Proving which of two geometries is lower

Example 1: NeF⁺ at 1.65 Å (singlet), in 6-31G*

A. NeF⁺, with its nuclei 1.47 Å apart along z. We keep 14 electrons in 26 localized RHF/6-31G* orbitals, and freeze 4 core electrons. They are 7 filled, 1 empty valence and 18 outer. Its Hartree–Fock energy is −227.15095 hartree.

B. NeF⁺, with its nuclei 1.65 Å apart along z. We keep 14 electrons in 26 localized RHF/6-31G* orbitals, and freeze 4 core electrons. They are 7 filled, 1 empty valence and 18 outer. Its Hartree–Fock energy is −227.14771 hartree.

Each has a Hamiltonian H in its orbitals, defined by its integrals rounded to doubles. Let E(A) and E(B) be their lowest singlet energies, in this finite basis and not the continuum. They are in millihartree, each measured from its own Hartree–Fock energy as rounded above. Hartree–Fock means the solution that our iterations reach, which need not be the lowest. Bounds are proved, rounding errors included, and other numbers are only computed. The bounds on each energy are rounded outwards, and their sums and differences come from the printed numbers. A solve can stop short of its optimum, usually by under 0.1 millihartree, so two solves of the same program can differ slightly. We want the change in total energy from A to B, with the nuclei fixed. Hartree–Fock puts it at 3.24, so it is D = 3.24 + E(B) − E(A).

To gauge the correlation, we look at some of the strongest pair excitations, which move both electrons of a filled orbital i to an empty one a. Each couples to Hartree–Fock by K = (ia|ia) and lies Δ above it, so mixing in that one alone changes the energy by Δ/2 − √(Δ²/4 + K²).
A. Pair excitations: σ(Ne–F) → σ*(Ne–F) has K = 187 and Δ = 1740, which give −19.9; s(F) → σ*(Ne–F) has K = 151 and Δ = 2028, which give −11.2.
B. Pair excitations: s(F) → σ*(Ne–F) has K = 160 and Δ = 1911, which give −13.3; σ(Ne–F) → σ*(Ne–F) has K = 145 and Δ = 1639, which give −12.7.

A lower bound L comes from a semidefinite program that writes H − L as a sum of squares, plus terms that vanish at this electron number and spin. The P, Q and G conditions supply the squares O†O in which O is a sum of terms a_p a_q (P), of terms a†_p a†_q (Q), or of terms a†_p a_q and a constant (G). The T2′ condition supplies (C + u)†(C + u) + (C + v)(C + v)†, whose three-body parts cancel. Here C is a sum of cubic terms a†_p a_q a_r, and u and v are sums of single annihilators. We use the doublet part of T2′, in which C has spin ½ and is a sum of terms E_pq a_r, where E_pq = a†_p↑ a_q↑ + a†_p↓ a_q↓. The dual program minimizes the energy over one- and two-electron density matrices that give the vanishing terms a zero mean and no allowed square a negative one. No real state need have these relaxed density matrices. A square's mean is a quadratic form in its coefficients, so each condition says that this form's matrix has no negative eigenvalue. To write it, we normal-order the terms with respect to Hartree–Fock, and count distinct products of spin-orbital operators as orthonormal.

Upper bounds come from selected-CI trial states. For each energy we try two or more choices of orbitals and starting point, suggested by a rough solve with T2′ in full, and keep the most promising.

Errors don't cancel when we bound each energy separately: a lower bound on D needs lower bounds on the energies that it adds and upper bounds on those that it subtracts. We first compute a series of bounds on each energy, from cheap to costly. To see which of them matter for D, we then start from the cheapest and bring in the others one at a time. Each step goes where the slack is, as judged from the bounds already in use. We estimate each energy as its trial state's plus the second-order perturbation correction, and a bound's slack as its distance from that estimate. If a lower bound passes the estimate, we measure the slack from that bound instead. Where a second-order correction has too many terms to sum, we estimate it from a random sample of them. Until the sign of D is proved, we aim to prove the sign of its present estimate. A lower bound is raised by allowing T2′ on more index triples pqr, with any u and v. Occupied means filled in Hartree–Fock, and outer orbitals are the empty ones beyond the valence shells. We give the lowest eigenvalue of that T2′ matrix at the previous lower bound's relaxed density matrices, in thousandths. A negative eigenvalue is a violation, and any above −0.05 is shown as 0.

We start with the smallest trial states, and the lower bounds from P, Q and G alone:
energy | determinants | in | upper bound | correction | estimate | lower bound
E(A) | 2,000 | localized orbitals | −305.07 | −23.23 | −328.30 | −411.89
E(B) | 3,000 | localized orbitals | −307.09 | −19.80 | −326.89 | −418.58
So D ≥ 3.24 − 418.58 + 305.07 = −110.27 and D ≤ 3.24 − 307.09 + 411.89 = 108.04, and we estimate D ≈ 4.65.

Step 1, aiming to prove D > 0. The slack that we can reduce is 23.23 above E(A) and 91.69 below E(B).
We take the next lower bound on E(B), which allows T2′ on the 1274 triples with q and r occupied, where the lowest eigenvalue is −4.9. Then E(B) ≥ −397.99, which gains 20.59.
So D ≥ 3.24 − 397.99 + 305.07 = −89.68.

Step 2, aiming to prove D > 0. The slack that we can reduce is 23.23 above E(A) and 71.10 below E(B).
We take the next lower bound on E(B), which allows T2′ on the 3968 triples with at most one outer index, where the lowest eigenvalue is −26.8. Then E(B) ≥ −360.95, which gains 37.04.
So D ≥ 3.24 − 360.95 + 305.07 = −52.64.

Step 3, aiming to prove D > 0. The slack that we can reduce is 23.23 above E(A) and 34.06 below E(B).
We take the next lower bound on E(B), which allows T2′ on all 17576 triples, where the lowest eigenvalue is −6.8. Then E(B) ≥ −334.11, which gains 26.84.
So D ≥ 3.24 − 334.11 + 305.07 = −25.80.

Step 4, aiming to prove D > 0. The slack that we can reduce is 23.23 above E(A).
We take the next trial state for E(A), of about 10,000 determinants. Then E(A) ≤ −320.01, which gains 14.94, and the correction of −11.54 makes the estimate −331.55.
So D ≥ 3.24 − 334.11 + 320.01 = −10.86.

Step 5, aiming to prove D > 0. The slack that we can reduce is 11.54 above E(A).
We take the next trial state for E(A), of about 100,000 determinants. Then E(A) ≤ −328.87, which gains 8.86, and the correction of −2.45 makes the estimate −331.32.
So D ≥ 3.24 − 334.11 + 328.87 = −2.00.

Step 6, aiming to prove D > 0. The slack that we can reduce is 2.45 above E(A).
We take the next trial state for E(A), of about 2 million determinants. Then E(A) ≤ −331.09, which gains 2.22, and the correction of −0.23 makes the estimate −331.32.
So D ≥ 3.24 − 334.11 + 331.09 = 0.22.

That proves that A lies below B. We go on to narrow the interval.

Step 7. The slack that we can reduce is 80.57 below E(A) and 19.80 above E(B).
We take the next lower bound on E(A), which allows T2′ on the 1274 triples with q and r occupied, where the lowest eigenvalue is −4.4. Then E(A) ≥ −387.89, which gains 24.00.
So D ≤ 3.24 − 307.09 + 387.89 = 84.04.

Step 8. The slack that we can reduce is 56.57 below E(A) and 19.80 above E(B).
We take the next lower bound on E(A), which allows T2′ on the 3968 triples with at most one outer index, where the lowest eigenvalue is −19.5. Then E(A) ≥ −357.98, which gains 29.91.
So D ≤ 3.24 − 307.09 + 357.98 = 54.13.

Step 9. The slack that we can reduce is 26.66 below E(A) and 19.80 above E(B).
We take the next lower bound on E(A), which allows T2′ on all 17576 triples, where the lowest eigenvalue is −5.9. Then E(A) ≥ −333.83, which gains 24.15.
So D ≤ 3.24 − 307.09 + 333.83 = 29.98.

Step 10. The slack that we can reduce is 19.80 above E(B).
We take the next trial state for E(B), of about 60,000 determinants. Then E(B) ≤ −325.80, which gains 18.71, and the correction of −3.36 makes the estimate −329.16.
So D ≤ 3.24 − 325.80 + 333.83 = 11.27.

Step 11. The slack that we can reduce is 3.36 above E(B).
We take the next trial state for E(B), of about 1.2 million determinants. Then E(B) ≤ −328.73, which gains 2.93, and the correction of −0.31 makes the estimate −329.04.
So D ≤ 3.24 − 328.73 + 333.83 = 8.34.

Step 12. The slack that we can reduce is 0.31 above E(B).
We take the next trial state for E(B), of about 3 million determinants. Then E(B) ≤ −328.91, which gains 0.18, and the correction of −0.13 makes the estimate −329.04.
So D ≤ 3.24 − 328.91 + 333.83 = 8.16.

In the end 0.22 ≤ D ≤ 8.16, which is about 0.1 to 5.1 kcal/mol. The estimated slack that remains is 7.58 in the lower bounds and 0.36 in the upper bounds.

Example 2: thiazyl fluoride with its S–F bond stretched to 2.25 Å, in 3-21G

The definitions and methods carry over from above, with every symbol now referring to this example.

A. Thiazyl fluoride (FNS, SMILES N#SF). Its nuclei are fixed at these points, in Å:
N 0.58 −1.243 0
S −0.414 −0.229 0
F 0.285 1.374 0
We keep 18 electrons in 24 localized RHF/3-21G orbitals, and freeze 14 core electrons. They are 9 filled, 3 empty valence and 12 outer. Its Hartree–Fock energy is −548.42926 hartree.

B. Thiazyl fluoride (FNS, SMILES N#SF), with its S–F bond stretched from 1.75 to 2.25 Å. The nuclei that differ from A's are at F 0.486 1.833 0. We keep 18 electrons in 24 localized RHF/3-21G orbitals, and freeze 14 core electrons. They are 9 filled, 3 empty valence and 12 outer. Its Hartree–Fock energy is −548.36931 hartree.

Let E(A) and E(B) be their lowest singlet energies, in this finite basis and not the continuum. They are in millihartree, each measured from its own Hartree–Fock energy as rounded above. We want the change in total energy from A to B, with the nuclei fixed. Hartree–Fock puts it at 59.95, so it is D = 59.95 + E(B) − E(A).

A. Pair excitations: πz(N–S) → πz*(N–S) has K = 127 and Δ = 793, which give −19.8; σ(S–F) → σ*(N–S–F) has K = 137 and Δ = 1554, which give −12.0.
B. Pair excitations: σ(S–F) → σ*(N–S–F) has K = 143 and Δ = 785, which give −25.2; πz(N–S) → πz*(N–S) has K = 137 and Δ = 717, which give −25.3.

We start with the smallest trial states, and the lower bounds from P, Q and G alone:
energy | determinants | in | upper bound | correction | estimate | lower bound
E(A) | 2,000 | localized orbitals | −281.59 | −42.74 | −324.33 | −409.31
E(B) | 3,000 | localized orbitals | −312.30 | −45.39 | −357.69 | −451.30
So D ≥ 59.95 − 451.30 + 281.59 = −109.76 and D ≤ 59.95 − 312.30 + 409.31 = 156.96, and we estimate D ≈ 26.59.

Step 1, aiming to prove D > 0. The slack that we can reduce is 42.74 above E(A) and 93.61 below E(B).
We take the next lower bound on E(B), which allows T2′ on the 4374 triples with at least two indices occupied, where the lowest eigenvalue is −21.3. Then E(B) ≥ −420.52, which gains 30.78.
So D ≥ 59.95 − 420.52 + 281.59 = −78.98.

Step 2, aiming to prove D > 0. The slack that we can reduce is 42.74 above E(A) and 62.83 below E(B).
We take the next lower bound on E(B), which allows T2′ on the 6912 triples with at most one outer index, where the lowest eigenvalue is −15.6. Then E(B) ≥ −389.48, which gains 31.04.
So D ≥ 59.95 − 389.48 + 281.59 = −47.94.

Step 3, aiming to prove D > 0. The slack that we can reduce is 42.74 above E(A) and 31.79 below E(B).
We take the next trial state for E(A), of about 40,000 determinants. Then E(A) ≤ −315.30, which gains 33.71, and the correction of −14.60 makes the estimate −329.90.
So D ≥ 59.95 − 389.48 + 315.30 = −14.23.

Step 4, aiming to prove D > 0. The slack that we can reduce is 14.60 above E(A) and 31.79 below E(B).
We take the next lower bound on E(B), which allows T2′ on all 13824 triples, where the lowest eigenvalue is −4.7. Then E(B) ≥ −371.50, which gains 17.98.
So D ≥ 59.95 − 371.50 + 315.30 = 3.75.

That proves that A lies below B. We go on to narrow the interval.

Step 5. The slack that we can reduce is 79.41 below E(A), 14.60 above E(A) and 45.39 above E(B).
We take the next lower bound on E(A), which allows T2′ on the 4374 triples with at least two indices occupied, where the lowest eigenvalue is −25.3. Then E(A) ≥ −372.08, which gains 37.23.
So D ≤ 59.95 − 312.30 + 372.08 = 119.73.

Step 6. The slack that we can reduce is 42.18 below E(A), 14.60 above E(A) and 45.39 above E(B).
We take the next trial state for E(B), of about 60,000 determinants. Then E(B) ≤ −352.03, which gains 39.73, and the correction of −11.45 makes the estimate −363.48.
So D ≤ 59.95 − 352.03 + 372.08 = 80.00.

Step 7. The slack that we can reduce is 42.18 below E(A), 14.60 above E(A) and 11.45 above E(B).
We take the next lower bound on E(A), which allows T2′ on the 6912 triples with at most one outer index, where the lowest eigenvalue is −9.7. Then E(A) ≥ −347.89, which gains 24.19.
So D ≤ 59.95 − 352.03 + 347.89 = 55.81.

Step 8. The slack that we can reduce is 17.99 below E(A), 14.60 above E(A) and 11.45 above E(B).
We take the next lower bound on E(A), which allows T2′ on all 13824 triples, where the lowest eigenvalue is −3.9. Then E(A) ≥ −333.54, which gains 14.35.
So D ≤ 59.95 − 352.03 + 333.54 = 41.46.

Step 9. The slack that we can reduce is 14.60 above E(A) and 11.45 above E(B).
We take the next trial state for E(A), of about 200,000 determinants. Then E(A) ≤ −323.15, which gains 7.85, and the correction of −6.89 makes the estimate −330.04.
So D ≥ 59.95 − 371.50 + 323.15 = 11.60.

Step 10. The slack that we can reduce is 6.89 above E(A) and 11.45 above E(B).
We take the next trial state for E(B), of about 1.2 million determinants. Then E(B) ≤ −362.44, which gains 10.41, and the correction of −2.40 makes the estimate −364.84.
So D ≤ 59.95 − 362.44 + 333.54 = 31.05.

Step 11. The slack that we can reduce is 6.89 above E(A) and 2.40 above E(B).
We take the next trial state for E(A), of about 1 million determinants. Then E(A) ≤ −327.42, which gains 4.27, and the correction of −2.77 makes the estimate −330.19.
So D ≥ 59.95 − 371.50 + 327.42 = 15.87.

Step 12. The slack that we can reduce is 2.77 above E(A) and 2.40 above E(B).
We take the next trial state for E(A), of about 2.4 million determinants. Then E(A) ≤ −328.66, which gains 1.24, and the correction of −1.47 makes the estimate −330.13.
So D ≥ 59.95 − 371.50 + 328.66 = 17.11.

Step 13. The slack that we can reduce is 2.40 above E(B).
We take the next trial state for E(B), of about 2.5 million determinants. Then E(B) ≤ −363.44, which gains 1.00, and the correction of −1.37 makes the estimate −364.81.
So D ≤ 59.95 − 363.44 + 333.54 = 30.05.

In the end 17.11 ≤ D ≤ 30.05, which is about 10.7 to 18.9 kcal/mol. The estimated slack that remains is 10.10 in the lower bounds and 2.84 in the upper bounds.

Example 3: thiazyl fluoride with its N–S bond stretched to 1.60 Å, in 6-31G

The definitions and methods carry over from above, with every symbol now referring to this example.

A. Thiazyl fluoride (FNS, SMILES N#SF). Its nuclei are fixed at these points, in Å:
N 0.58 −1.243 0
S −0.414 −0.229 0
F 0.285 1.374 0
We keep 18 electrons in 24 localized RHF/6-31G orbitals, and freeze 14 core electrons. They are 9 filled, 3 empty valence and 12 outer. Its Hartree–Fock energy is −551.13641 hartree.

B. Thiazyl fluoride (FNS, SMILES N#SF), with its N–S bond stretched from 1.42 to 1.60 Å. The nuclei that differ from A's are at N 0.707 −1.371 0. We keep 18 electrons in 24 localized RHF/6-31G orbitals, and freeze 14 core electrons. They are 9 filled, 3 empty valence and 12 outer. Its Hartree–Fock energy is −551.15195 hartree.

Let E(A) and E(B) be their lowest singlet energies, in this finite basis and not the continuum. They are in millihartree, each measured from its own Hartree–Fock energy as rounded above. We want the change in total energy from A to B, with the nuclei fixed. Hartree–Fock puts it at −15.54, so it is D = −15.54 + E(B) − E(A).

A. Pair excitations: πz(N–S) → πz*(N–S) has K = 129 and Δ = 774, which give −20.9; σ(S–F) → σ*(N–S–F) has K = 130 and Δ = 1595, which give −10.5.
B. Pair excitations: σ(S–F) → σ*(S–F) has K = 143 and Δ = 1481, which give −13.7; πz(N–S) → πz*(N–S) has K = 103 and Δ = 811, which give −12.9.

We start with the smallest trial states, and the lower bounds from P, Q and G alone:
energy | determinants | in | upper bound | correction | estimate | lower bound
E(A) | 2,000 | localized orbitals | −286.54 | −46.00 | −332.54 | −420.33
E(B) | 2,000 | localized orbitals | −288.00 | −46.99 | −334.99 | −436.33
So D ≥ −15.54 − 436.33 + 286.54 = −165.33 and D ≤ −15.54 − 288.00 + 420.33 = 116.79, and we estimate D ≈ −17.99.

Step 1, aiming to prove D < 0. The slack that we can reduce is 87.79 below E(A) and 46.99 above E(B).
We take the next lower bound on E(A), which allows T2′ on the 1944 triples with q and r occupied, where the lowest eigenvalue is −23.3. Then E(A) ≥ −395.43, which gains 24.90.
So D ≤ −15.54 − 288.00 + 395.43 = 91.89.

Step 2, aiming to prove D < 0. The slack that we can reduce is 62.89 below E(A) and 46.99 above E(B).
We take the next lower bound on E(A), which allows T2′ on the 6912 triples with at most one outer index, where the lowest eigenvalue is −22.5. Then E(A) ≥ −356.50, which gains 38.93.
So D ≤ −15.54 − 288.00 + 356.50 = 52.96.

Step 3, aiming to prove D < 0. The slack that we can reduce is 23.96 below E(A) and 46.99 above E(B).
We take the next trial state for E(B), of about 10,000 determinants. Then E(B) ≤ −314.99, which gains 26.99, and the correction of −28.08 makes the estimate −343.07.
So D ≤ −15.54 − 314.99 + 356.50 = 25.97.

Step 4, aiming to prove D < 0. The slack that we can reduce is 23.96 below E(A) and 28.08 above E(B).
We take the next trial state for E(B), of about 50,000 determinants. Then E(B) ≤ −331.60, which gains 16.61, and the correction of −15.94 makes the estimate −347.54.
So D ≤ −15.54 − 331.60 + 356.50 = 9.36.

Step 5, aiming to prove D < 0. The slack that we can reduce is 23.96 below E(A) and 15.94 above E(B).
We take the next lower bound on E(A), which allows T2′ on all 13824 triples, where the lowest eigenvalue is −4.4. Then E(A) ≥ −341.90, which gains 14.60.
So D ≤ −15.54 − 331.60 + 341.90 = −5.24.

That proves that B lies below A. We go on to narrow the interval.

Step 6. The slack that we can reduce is 46.00 above E(A), 88.79 below E(B) and 15.94 above E(B).
We take the next lower bound on E(B), which allows T2′ on the 1944 triples with q and r occupied, where the lowest eigenvalue is −25.2. Then E(B) ≥ −414.12, which gains 22.21.
So D ≥ −15.54 − 414.12 + 286.54 = −143.12.

Step 7. The slack that we can reduce is 46.00 above E(A), 66.58 below E(B) and 15.94 above E(B).
We take the next lower bound on E(B), which allows T2′ on the 6912 triples with at most one outer index, where the lowest eigenvalue is −30.5. Then E(B) ≥ −369.95, which gains 44.17.
So D ≥ −15.54 − 369.95 + 286.54 = −98.95.

Step 8. The slack that we can reduce is 46.00 above E(A), 22.41 below E(B) and 15.94 above E(B).
We take the next trial state for E(A), of about 20,000 determinants. Then E(A) ≤ −316.55, which gains 30.01, and the correction of −19.19 makes the estimate −335.74.
So D ≥ −15.54 − 369.95 + 316.55 = −68.94.

Step 9. The slack that we can reduce is 19.19 above E(A), 22.41 below E(B) and 15.94 above E(B).
We take the next lower bound on E(B), which allows T2′ on all 13824 triples, where the lowest eigenvalue is −4.7. Then E(B) ≥ −354.16, which gains 15.79.
So D ≥ −15.54 − 354.16 + 316.55 = −53.15.

Step 10. The slack that we can reduce is 19.19 above E(A) and 15.94 above E(B).
We take the next trial state for E(A), of about 400,000 determinants. Then E(A) ≤ −332.77, which gains 16.22, and the correction of −4.99 makes the estimate −337.76.
So D ≥ −15.54 − 354.16 + 332.77 = −36.93.

Step 11. The slack that we can reduce is 4.99 above E(A) and 15.94 above E(B).
We take the next trial state for E(B), of about 1 million determinants. Then E(B) ≤ −345.70, which gains 14.10, and the correction of −3.74 makes the estimate −349.44.
So D ≤ −15.54 − 345.70 + 341.90 = −19.34.

Step 12. The slack that we can reduce is 4.99 above E(A) and 3.74 above E(B).
We take the next trial state for E(A), of about 2.3 million determinants. Then E(A) ≤ −336.48, which gains 3.71, and the correction of −1.88 makes the estimate −338.36.
So D ≥ −15.54 − 354.16 + 336.48 = −33.22.

Step 13. The slack that we can reduce is 3.74 above E(B).
We take the next trial state for E(B), of about 2.4 million determinants. Then E(B) ≤ −347.42, which gains 1.72, and the correction of −2.31 makes the estimate −349.73.
So D ≤ −15.54 − 347.42 + 341.90 = −21.06.

In the end −33.22 ≤ D ≤ −21.06, which is about −20.8 to −13.2 kcal/mol. The estimated slack that remains is 7.97 in the lower bounds and 4.19 in the upper bounds.

Example 4: bicyclo[1.1.1]pentane with its C2–C5 bond stretched to 1.70 Å, in the valence orbitals of 6-31G

The definitions and methods carry over from above, with every symbol now referring to this example.

A. Bicyclo[1.1.1]pentane (C₅H₈, SMILES C1C2CC1C2, with its heavy atoms numbered from the left). Its nuclei are fixed at these points, in Å:
C1 0.606 0.083 1.06
C2 0.126 −0.921 0
C3 0.606 0.083 −1.06
C4 −0.126 0.921 0
C5 −1.213 −0.165 0
H6 1.681 0.229 1.147
H7 0.143 0.02 2.043
H8 0.272 −1.996 0
H9 1.681 0.229 −1.147
H10 0.143 0.02 −2.043
H11 −0.272 1.996 0
H12 −1.825 −0.249 0.896
H13 −1.825 −0.249 −0.896
We keep 28 electrons in 28 localized RHF/6-31G valence orbitals, freeze 10 core electrons and leave out everything beyond the span of the intrinsic atomic orbitals (built on a minimal ANO-RCC basis). They are 14 filled and 14 empty valence. Its Hartree–Fock energy is −193.81172 hartree.

B. Bicyclo[1.1.1]pentane (C₅H₈, SMILES C1C2CC1C2, with its heavy atoms numbered from the left), with its C2–C5 bond stretched from 1.54 to 1.70 Å. The nuclei that differ from A's are at C2 0.192 −0.942 0; C5 −1.28 −0.092 0; H6 1.678 0.254 1.16; H7 0.138 0.008 2.039; H8 0.32 −2.014 0; H9 1.678 0.254 −1.16; H10 0.138 0.008 −2.039; H11 −0.241 2.002 0; H12 −1.869 −0.183 0.904; H13 −1.869 −0.183 −0.904. We keep 28 electrons in 28 localized RHF/6-31G valence orbitals, freeze 10 core electrons and leave out everything beyond the span of the intrinsic atomic orbitals (built on a minimal ANO-RCC basis). They are 14 filled and 14 empty valence. Its Hartree–Fock energy is −193.80566 hartree.

Let E(A) and E(B) be their lowest singlet energies, in this finite basis and not the continuum. They are in millihartree, each measured from its own Hartree–Fock energy as rounded above. We want the change in total energy from A to B, with the nuclei fixed. Hartree–Fock puts it at 6.06, so it is D = 6.06 + E(B) − E(A).

A. Pair excitations: σ(C1–H7) → σ*(C1–H7) has K = 159 and Δ = 1746, which give −14.4; σ(C4–H11) → σ*(C4–H11) has K = 158 and Δ = 1810, which give −13.7.
B. Pair excitations: σ(C2–C5) → σ*(C2–C5) has K = 154 and Δ = 1211, which give −19.3; σ(C3–H9) → σ*(C3–H9) has K = 158 and Δ = 1740, which give −14.2.

Occupied means filled in Hartree–Fock.

We start with the smallest trial states, and the lower bounds from P, Q and G alone:
energy | determinants | in | upper bound | correction | estimate | lower bound
E(A) | 3,000 | localized orbitals | −296.02 | −38.80 | −334.82 | −487.04
E(B) | 999 | localized orbitals | −266.89 | −65.36 | −332.25 | −491.28
So D ≥ 6.06 − 491.28 + 296.02 = −189.20 and D ≤ 6.06 − 266.89 + 487.04 = 226.21, and we estimate D ≈ 8.63.

Step 1, aiming to prove D > 0. The slack that we can reduce is 38.80 above E(A) and 159.03 below E(B).
We take the next lower bound on E(B), which allows T2′ on the 10976 triples with at least two indices occupied, where the lowest eigenvalue is −46.4. Then E(B) ≥ −373.82, which gains 117.46.
So D ≥ 6.06 − 373.82 + 296.02 = −71.74.

Step 2, aiming to prove D > 0. The slack that we can reduce is 38.80 above E(A) and 41.57 below E(B).
We take the next lower bound on E(B), which allows T2′ on the 19208 triples with at least one index occupied, where the lowest eigenvalue is −7.5. Then E(B) ≥ −347.52, which gains 26.30.
So D ≥ 6.06 − 347.52 + 296.02 = −45.44.

Step 3, aiming to prove D > 0. The slack that we can reduce is 38.80 above E(A) and 15.27 below E(B).
We take the next trial state for E(A), of about 30,000 determinants. Then E(A) ≤ −321.82, which gains 25.80, and the correction of −13.49 makes the estimate −335.31.
So D ≥ 6.06 − 347.52 + 321.82 = −19.64.

Step 4, aiming to prove D > 0. The slack that we can reduce is 13.49 above E(A) and 15.27 below E(B).
We take the next lower bound on E(B), which allows T2′ on all 21952 triples, where the lowest eigenvalue is −1.4. Then E(B) ≥ −345.29, which gains 2.23.
So D ≥ 6.06 − 345.29 + 321.82 = −17.41.

Step 5, aiming to prove D > 0. The slack that we can reduce is 13.49 above E(A).
We take the next trial state for E(A), of about 150,000 determinants. Then E(A) ≤ −328.99, which gains 7.17, and the correction of −7.14 makes the estimate −336.13.
So D ≥ 6.06 − 345.29 + 328.99 = −10.24.

Step 6, aiming to prove D > 0. The slack that we can reduce is 7.14 above E(A).
We take the next trial state for E(A), of about 1.5 million determinants. Then E(A) ≤ −334.06, which gains 5.07, and the correction of −3.21 makes the estimate −337.27.
So D ≥ 6.06 − 345.29 + 334.06 = −5.17.

Step 7, aiming to prove D > 0. The slack that we can reduce is 3.21 above E(A).
We take the next trial state for E(A), of about 2.4 million determinants. Then E(A) ≤ −334.75, which gains 0.69, and the correction of −2.27 makes the estimate −337.02.
So D ≥ 6.06 − 345.29 + 334.75 = −4.48.

We have no more bounds that could help to prove D > 0. We narrow the interval from its other side.

Step 8. The slack that we can reduce is 150.02 below E(A) and 65.36 above E(B).
We take the next lower bound on E(A), which allows T2′ on the 10976 triples with at least two indices occupied, where the lowest eigenvalue is −45.5. Then E(A) ≥ −368.44, which gains 118.60.
So D ≤ 6.06 − 266.89 + 368.44 = 107.61.

Step 9. The slack that we can reduce is 31.42 below E(A) and 65.36 above E(B).
We take the next trial state for E(B), of about 20,000 determinants. Then E(B) ≤ −323.27, which gains 56.38, and the correction of −15.64 makes the estimate −338.91.
So D ≤ 6.06 − 323.27 + 368.44 = 51.23.

Step 10. The slack that we can reduce is 31.42 below E(A) and 15.64 above E(B).
We take the next lower bound on E(A), which allows T2′ on the 19208 triples with at least one index occupied, where the lowest eigenvalue is −6.8. Then E(A) ≥ −343.02, which gains 25.42.
So D ≤ 6.06 − 323.27 + 343.02 = 25.81.

Step 11. The slack that we can reduce is 6.00 below E(A) and 15.64 above E(B).
We take the next trial state for E(B), of about 400,000 determinants. Then E(B) ≤ −336.01, which gains 12.74, and the correction of −4.67 makes the estimate −340.68.
So D ≤ 6.06 − 336.01 + 343.02 = 13.07.

Step 12. The slack that we can reduce is 6.00 below E(A) and 4.67 above E(B).
We take the next lower bound on E(A), which allows T2′ on all 21952 triples, where the lowest eigenvalue is −1.1. Then E(A) ≥ −340.82, which gains 2.20.
So D ≤ 6.06 − 336.01 + 340.82 = 10.87.

Step 13. The slack that we can reduce is 4.67 above E(B).
We take the next trial state for E(B), of about 2 million determinants. Then E(B) ≤ −338.78, which gains 2.77, and the correction of −2.53 makes the estimate −341.31.
So D ≤ 6.06 − 338.78 + 340.82 = 8.10.

In the end −4.48 ≤ D ≤ 8.10, which is about −2.8 to 5.1 kcal/mol, and its sign stays unproved. The estimated slack that remains is 7.78 in the lower bounds and 4.80 in the upper bounds.